Exactly solvable pieces for the spin-1/2 Heisenberg model on the maple-leaf lattice with the short diagonals of its hexagons, J = (1, 1, 1, 1)

Spins 1/2 sit on the infinite maple-leaf lattice with the short diagonals of its hexagons. Its 2D cell has six sites (A1 to A6), and A2(0,1) is A2 shifted by (0,1) cells. Each cell's 21 bonds form four symmetry classes:
class 1, J₁ = 1: A1–A2(0,1), A1–A5(−1,0), A2–A5(−1,−1), A3–A4(0,1), A3–A6(1,1), A4–A6(1,0) (making triangles)
class 2, J₂ = 1: A1–A4(−1,0), A2–A3(0,−1), A5–A6(1,1) (making dimers)
class 3, J₃ = 1: A1–A3, A1–A6, A2–A4, A2–A6, A3–A5, A4–A5 (making hexagons)
class 4, J₄ = 1: A1–A2, A1–A5, A2–A5, A3–A4, A3–A6, A4–A6 (short diagonals, making triangles)
H = Σ J Sᵢ·Sⱼ counts each bond once, with ħ = 1. Bound the ground-state energy per site, e.

Decimal bounds are rounded outwards (lower ones down, upper ones up). Gaps and percentages come from the printed numbers.

Let cₖ be the mean of ⟨S·S⟩ over class k. The classes have 1, 1/2, 1 and 1 bonds per site, so e = c₁ + (1/2)c₂ + c₃ + c₄. An operator inequality on a small piece, averaged over its symmetry copies, constrains c₁, c₂, c₃ and c₄ in any state. Minimizing e under such constraints gives a lower bound. A piece's sites are numbered as listed, and a sum of spins shares its letter with its quantum number.

Single bonds allow −3/4 ≤ c₁, c₂, c₃, c₄ ≤ 1/4, so e ≥ −21/8, with the optimum c = (−3/4, −3/4, −3/4, −3/4).

Stars.
(a) On the seven-arm star {A1, A2, A3, A5, A6, A2(0,1), A4(−1,0), A5(−1,0)}, K = S₂+…+S₈ and T = S₁+K give S₁·K = (1/2)T(T+1) − (1/2)K(K+1) − 3/8, with minimum −9/4 at (K, T) = (7/2, 3) (next −7/4 at (5/2, 2), then −5/4 at (3/2, 1)). Its bonds 1–6, 1–8 (class 1), 1–7 (class 2), 1–3, 1–5 (class 3) and 1–2, 1–4 (class 4) give 2c₁ + c₂ + 2c₃ + 2c₄ ≥ −9/4, which the last optimum's −21/4 violates.
By (a), e = (1/2)(2c₁ + c₂ + 2c₃ + 2c₄) ≥ −9/8, now at c = (−1/2, −1/4, −1/4, −1/4).

Simplices.
(b) On the triangle {A1, A2(0,1), A5(−1,0)}, T = S₁+S₂+S₃ gives S₁·S₂ + S₁·S₃ + S₂·S₃ = (1/2)T(T+1) − 9/8, with minimum −3/4 at T = 1/2 (next 3/4 at 3/2). Its three bonds of class 1 give 3c₁ ≥ −3/4, which the last optimum's −3/2 violates.
(c) The triangle {A1, A3, A2(0,1)} has the levels of (b). Its bonds 1–3 (class 1), 2–3 (class 2) and 1–2 (class 3) give c₁ + c₂ + c₃ ≥ −3/4, which the last optimum's −1 violates.
(d) The triangle {A1, A2, A6} has the levels of (b). Its bonds 1–3, 2–3 (class 3) and 1–2 (class 4) give 2c₃ + c₄ ≥ −3/4, which the last optimum's −3/4 just meets.
(e) The triangle {A1, A2, A5} has the levels of (b). Its three bonds of class 4 give 3c₄ ≥ −3/4, which the last optimum's −3/4 just meets.
By (b), (c), (d) and (e), e = (1/6)(3c₁) + (1/2)(c₁ + c₂ + c₃) + (1/4)(2c₃ + c₄) + (1/4)(3c₄) ≥ −1/8 − 3/8 − 3/16 − 3/16 = −7/8, now at c = (−1/4, −1/4, −1/4, −1/4).

Complete multipartite pieces gain nothing, as c = (−1/4, −1/4, −1/4, −1/4) still satisfies all 5 inequalities kept for these pieces, which aren't listed here.

Pieces with weighted inner bonds.
(f) On the 5-site piece {A1, A3, A5, A6, A2(0,1)}, K = S₁+S₂, L = S₃+S₄+S₅ and T = K+L give 2K·L + 5S₁·S₂ = T(T+1) − L(L+1) + (3/2)K(K+1) − 15/4, with minimum −15/4 at (K, L, T) = (0, 1/2, 1/2), (0, 3/2, 3/2) and (1, 3/2, 1/2) (next −3/4 at (1, 1/2, 1/2) and (1, 3/2, 3/2)). Its bonds 1–5 (class 1), 2–5 (class 2), 1–2, 1–4, 2–3 (class 3) and 1–3, 2–4 (class 4), counted with their weights, give 2c₁ + 2c₂ + 9c₃ + 4c₄ ≥ −15/4, which the last optimum's −17/4 violates.
(g) On the 6-site piece {A1, A2, A5, A5(−1,0), A2(0,1), A4(−1,0)}, K = S₂+S₃, L = S₅+S₆, M = S₄+L, N = K+M and T = S₁+N give 6S₁·N + 2S₄·L + 3S₂·S₃ = 3T(T+1) − 3N(N+1) + M(M+1) − L(L+1) + (3/2)K(K+1) − 21/4, with minimum −35/4 at (K, L, M, N, T) = (0, 1, 1/2, 1/2, 0), (0, 1, 3/2, 3/2, 1), (1, 1, 1/2, 3/2, 1) and (1, 1, 3/2, 5/2, 2) (next −27/4 at (0, 0, 1/2, 1/2, 0) and (1, 0, 1/2, 3/2, 1)). Its bonds 1–4, 1–5, 4–5 (class 1), 1–6 (class 2), 4–6 (class 3) and 1–2, 1–3, 2–3 (class 4), counted with their weights, give 14c₁ + 6c₂ + 2c₃ + 15c₄ ≥ −35/4, which the last optimum's −37/4 violates.
(h) On the 8-site piece {A1, A2(0,1), A2, A6, A3, A5, A4(−1,0), A5(−1,0)}, K = S₃+S₄, L = S₅+S₆, M = S₇+S₈, N = S₂+K+L+M and T = S₁+N give 2S₁·N + S₇·S₈ + S₅·S₆ + S₃·S₄ = T(T+1) − N(N+1) + (1/2)M(M+1) + (1/2)L(L+1) + (1/2)K(K+1) − 3, with minimum −15/4 at (K, L, M, N, T) = (0, 0, 0, 1/2, 0), (0, 0, 1, 3/2, 1), (0, 1, 1, 5/2, 2) and (1, 1, 1, 7/2, 3) (next −11/4), up to swapping like groups of sites. Its bonds 1–2, 1–8 (class 1), 1–7 (class 2), 1–4, 1–5, 3–4, 5–6, 7–8 (class 3) and 1–3, 1–6 (class 4), counted with their weights, give 4c₁ + 2c₂ + 7c₃ + 4c₄ ≥ −15/4, which the last optimum's −17/4 violates.
By (c), (f), (g) and (h), e = (9/178)(c₁ + c₂ + c₃) + (3/356)(2c₁ + 2c₂ + 9c₃ + 4c₄) + (3/89)(14c₁ + 6c₂ + 2c₃ + 15c₄) + (41/356)(4c₁ + 2c₂ + 7c₃ + 4c₄) ≥ −27/712 − 45/1424 − 105/356 − 615/1424 = −567/712, now at c = (−67/356, −133/356, −67/356, −83/356).

Trial states give upper bounds.
Point the spins in a plane, with A1 at 0°, A2 at 60°, A3 at 300°, A4 at 0°, A5 at 195°, A6 at 165°, and turn them by 135° and 120° per cell along the two axes. Then c₁ = (1/12)cos 60° + (1/12)cos 120° + (1/12)cos 180°, c₂ = (1/12)cos 120° + (1/6)cos 135°, c₃ = (1/12)cos 60° + (1/12)cos 105° + (1/12)cos 165° and c₄ = (1/12)cos 60° + (1/12)cos 135° + (1/12)cos 165°, so e ≤ −0.3212.
Put A5 and A6 down and A1, A2, A3 and A4 up, reversing with each step along the second axis. Then 4 of 6, 2 of 3, 4 of 6 and 4 of 6 bonds are antiparallel, so c = (−1/12, −1/12, −1/12, −1/12) and e ≤ −7/24 < −0.2916.
On each antiparallel bond, with i up and j down, now apply exp(−2iθ SˣᵢSʸⱼ), and write s = sin θ, u = cos θ. These gates commute, and a partner of spin S shortens a site's mean spin by u^(2S). Summing 2S over a site's partners gives m = 4 (A1, A2, A3, A4) and 6 (A5, A6). With g = uᵐ⁻¹, a gated bond's ⟨S·S⟩ is multiplied by gᵢgⱼ + s(gᵢ + gⱼ), and any other's by u^(2S) for each partner that its ends don't share:
  c₁ = −(1/12)u⁸ − (1/4)su³ − (1/12)su⁵
  c₂ = (1/12)u⁴ − (1/12)u⁶ − (1/12)u¹⁰ − (1/6)su³ − (1/6)su⁵
  c₃ = (1/12)u² − (1/6)u⁸ − (1/6)su³ − (1/6)su⁵
  c₄ = (1/12)u⁴ − (1/6)u⁸ − (1/6)su³ − (1/6)su⁵
At s = 0.27, c ≈ (−0.1404, −0.1293, −0.1233, −0.1289) and e ≤ −0.4572.
Or isolate the octahedron {A1, A4, A2, A3, A5, A6}, repeated in every cell. Rotation-averaged ground states make all other bonds vanish. On {A1, A4, A2, A3, A5, A6}, K = S₁+S₂, L = S₃+S₄, M = S₅+S₆ and T = K+L+M give K·L + K·M + L·M = (1/2)T(T+1) − (1/2)M(M+1) − (1/2)L(L+1) − (1/2)K(K+1), with minimum −3 at (K, L, M, T) = (1, 1, 1, 0). So e ≤ (−3)/6 = −1/2 = −0.5.

Each row keeps the pieces above it, except in the last column. Gaps run from the exact fractions above to the −1/2 of the product of pieces, relative to its magnitude.
pieces added | inequalities kept for these pieces (the strongest for each left side) | e ≥ | gap | e ≥ from these and single bonds
single bonds | 8 | −2.6250 | 425% | −2.6250
stars | 36 | −1.1250 | 125% | −1.1250
simplices | 4 | −0.8750 | 75% | −0.8750
complete multipartite pieces | 5 | −0.8750 | 75% | −1.6250
pieces with weighted inner bonds | 237 | −0.7964 | 59% | −0.7964
The last column also rests on:
  c₁ + c₂ + 2c₃ + 2c₄ ≥ −5/2, from equal weights on the complete bipartite graph of 2 + 3 sites {A1, A3, A5, A6, A2(0,1)}
  2c₁ + 2c₂ + 2c₃ ≥ −3/2, from weights 2 (3–4) and 1 (1–3, 1–4, 2–3, 2–4) on the braced square {A6, A5(−1,0), A1, A4(−1,0)}
  for complete multipartite pieces, e = (1/2)c₁ + (1/2)(c₁ + c₂ + 2c₃ + 2c₄) ≥ −3/8 − 5/4 = −13/8
  for pieces with weighted inner bonds, e = (9/356)(2c₁ + 2c₂ + 2c₃) + (3/356)(2c₁ + 2c₂ + 9c₃ + 4c₄) + (3/89)(14c₁ + 6c₂ + 2c₃ + 15c₄) + (41/356)(4c₁ + 2c₂ + 7c₃ + 4c₄) ≥ −27/712 − 45/1424 − 105/356 − 615/1424 = −567/712
Of the inequalities kept in all rows together, 272 aren't printed above, as no bound in the table needs them.

So −0.7964 ≤ e ≤ −0.5000. With e ≤ −1/2, single bonds and the lettered inequalities force c₁ ≥ −0.250; −0.450 ≤ c₃ ≤ 0.198; −0.250 ≤ c₄ ≤ 0.225.

Varying J₃ alone also uses:
  −4c₃ + c₄ ≥ −3/4, from weights 1 (2–3) and −2 (1–2, 1–3) on the triangle {A1, A3, A6}
  2c₂ + 5c₄ ≥ −9/4, from weights 2 (1–2, 1–3, 1–4) and 1 (3–4) on the tailed triangle {A1, A4(−1,0), A2, A5}
  5c₁ + 2c₂ ≥ −9/4, from weights 2 (1–2, 1–3, 1–4) and 1 (3–4) on the tailed triangle {A1, A4(−1,0), A2(0,1), A5(−1,0)}
  c₁ + 2c₂ + 2c₃ + 5c₄ ≥ −5/2, from weights 2 (1–2, 1–3, 1–4, 1–5) and 1 (2–3, 4–5) on the bow tie {A1, A2, A5, A6, A4(−1,0)}
  2c₁ + 2c₂ + c₃ + 5c₄ ≥ −5/2, from weights 2 (1–2, 1–3, 1–4, 1–5) and 1 (2–3, 4–5) on the bow tie {A1, A2, A5, A4(−1,0), A5(−1,0)}
The bound is then a broken line:
J₃ | optimal c | e ≥
0 to 3/28 | (−19/116, −83/116, 17/116, −19/116) | −159/232 + (17/116)J₃
3/28 to 8/35 | (−11/68, −49/68, 9/68, −11/68) | −93/136 + (9/68)J₃
8/35 to 19/80 | (−3/20, −13/20, 1/20, −19/100) | −133/200 + (1/20)J₃
19/80 to 27/110 | (−5/28, −11/28, −5/28, −33/140) | −171/280 − (5/28)J₃
27/110 to 23/64 | (−291/1604, −613/1604, −299/1604, −379/1604) | −1953/3208 − (299/1604)J₃
23/64 to 7/4 | (−67/356, −133/356, −67/356, −83/356) | −433/712 − (67/356)J₃
7/4 to 2 | (−1/4, −1/4, −1/4, −1/8) | −1/2 − (1/4)J₃